Freezing one spin at a time: a lower bound for an acyclic C₉H₁₁ cation in the Hubbard model

The neutral parent is C₉H₁₁, with the SMILES [CH2]C(=C)C(C=C)=CC=C. Its nine carbons, numbered in that order, have one π orbital each, and the eight bonds are 1–2–3, 4–5–6, 7–8–9, 2–4 and 4–7. The Hamiltonian is H = −t Σ hᵢⱼ + U Σ nᵢ↑nᵢ↓, where hᵢⱼ = Σσ (c†ᵢσ cⱼσ + h.c.) hops along a bond. Here t = 1 and U = 2, so energies are in units of t.

We bound E₀, the lowest energy of this finite lattice model with eight π electrons, from below using only 9×9 matrices.

Bounds are rounded outwards (lower ones down, upper ones up), unless marked “about”. Gaps and percentages come from the printed numbers.

The Hückel levels are ±2.119, ±1.414, ±1.159, ±0.407 and 0, so eight free electrons close a shell below a gap of 0.407. Minimizing the one-body part and the interaction separately gives about −10.20. From above, the best determinant found, with Sᶻ = 1, gives −6.723 and a Lanczos vector of spin 0 over 15,876 determinants gives E₀ ≤ −7.217, a correlation energy of 0.494.

Every multiplet has a state with four electrons of each spin. Write H = H↑ + H↓, where H↑ has the up spins' one-body terms and half of the interaction. The down electrons don't move in H↑ (a Falicov–Kimball model), so its minimum is found by freezing them on four atoms, raising those by 1, and filling the lowest four levels. H↓ has the same minimum. There are 126 patterns, in 91 symmetry classes, and all were bounded in interval arithmetic in <0.01 s. These are the lowest eight and the highest two. A bond is cut if just one of its ends holds a frozen electron.

frozen on | equivalent patterns | bonds cut | moving electrons there | energy ≥
{1, 3, 4, 6} | 1 | 6 | 0.82 | −3.9824
{1, 3, 6, 8} | 1 | 5 | 0.84 | −3.9570
{1, 3, 7, 9} | 1 | 5 | 0.87 | −3.9355
{1, 3, 5, 9} | 1 | 5 | 0.89 | −3.9212
{1, 3, 6, 9} | 1 | 4 | 0.89 | −3.9180
{1, 3, 4, 8} | 1 | 7 | 0.91 | −3.9177
{1, 3, 4, 5} | 1 | 5 | 0.93 | −3.8965
{1, 3, 5, 8} | 1 | 6 | 0.94 | −3.8919
{2, 4, 5, 6} | 1 | 3 | not unique | −3.3382
{2, 4, 7, 8} | 1 | 4 | not unique | −3.3361

With {1, 3, 4, 6} frozen, the filled levels are −1.761, −1.280, −0.786 and −0.155, and the next is 1.000. Before rounding, the filled levels add up to the table's first energy, so E₀ ≥ 2×(−3.9824) = −7.9648. That closes 75% of the distance from −10.20 to the upper bound and leaves 151% of the correlation energy.

Nothing yet makes the frozen and the moving electrons share one density, as the two spins do at Sᶻ = 0 in any multiplet. Adding Σ wᵢ(nᵢ↑ − nᵢ↓) to H↑ and subtracting it from H↓ leaves H unchanged, and keeps the halves mirror images. A moving electron now pays wᵢ and a frozen one −wᵢ. The table gives mean densities per spin and atom for the pattern above, each rounded on its own, and tuned values of w, with w₁ = 0.

equivalent atoms | frozen | moving | trial state | w
1, 3 | 1 | 0.15 | 0.31 | 0
2 | 0 | 0.65 | 0.43 | 0.16
4 | 1 | 0.30 | 0.50 | 0.11
5 | 0 | 0.69 | 0.50 | 0.13
6 | 1 | 0.22 | 0.50 | 0.08
7 | 0 | 0.70 | 0.48 | 0.09
8 | 0 | 0.49 | 0.49 | 0.13
9 | 0 | 0.66 | 0.49 | 0.07

lowest patterns now | bonds cut | filled levels' sum ≥ | Σw over the pattern | energy ≥
{1, 2, 5, 8} | 6 | −3.3445 | 0.42 | −3.7645
{1, 3, 5, 8} | 6 | −3.5028 | 0.26 | −3.7628
{1, 3, 4, 8} | 7 | −3.5215 | 0.24 | −3.7615
{1, 2, 5, 9} | 5 | −3.4014 | 0.36 | −3.7614
{1, 3, 6, 8} | 5 | −3.5505 | 0.21 | −3.7605
{1, 2, 7, 9} | 5 | −3.4397 | 0.32 | −3.7597

So E₀ ≥ 2×(−3.7645) = −7.5290, and the gap shrinks by 58%, to 63% of the correlation energy. For other U and electron numbers N the same steps give:

U | N | a lowest pattern at w = 0 | bonds cut | E₀ ≥ | with tuned w | E₀ ≤ (determinant)
−4 | 8 | {2, 5, 7, 9} | 8 | −21.372 | −21.157 | −19.723
0.5 | 8 | {1, 3, 4, 6} | 6 | −9.504 | −9.339 | −9.264
4 | 8 | {1, 3, 4, 6} | 6 | −6.678 | −6.145 | −4.573
8 | 8 | {1, 3, 6, 8} | 5 | −5.382 | −4.858 | −3.009
16 | 8 | {1, 3, 6, 9} | 4 | −4.555 | −4.043 | −2.375
2 | 6 | {1, 3, 9} | 3 | −8.465 | −7.818 | −7.244
2 | 10 | {2, 5, 7, 8, 9} | 6 | −5.965 | −5.529 | −4.723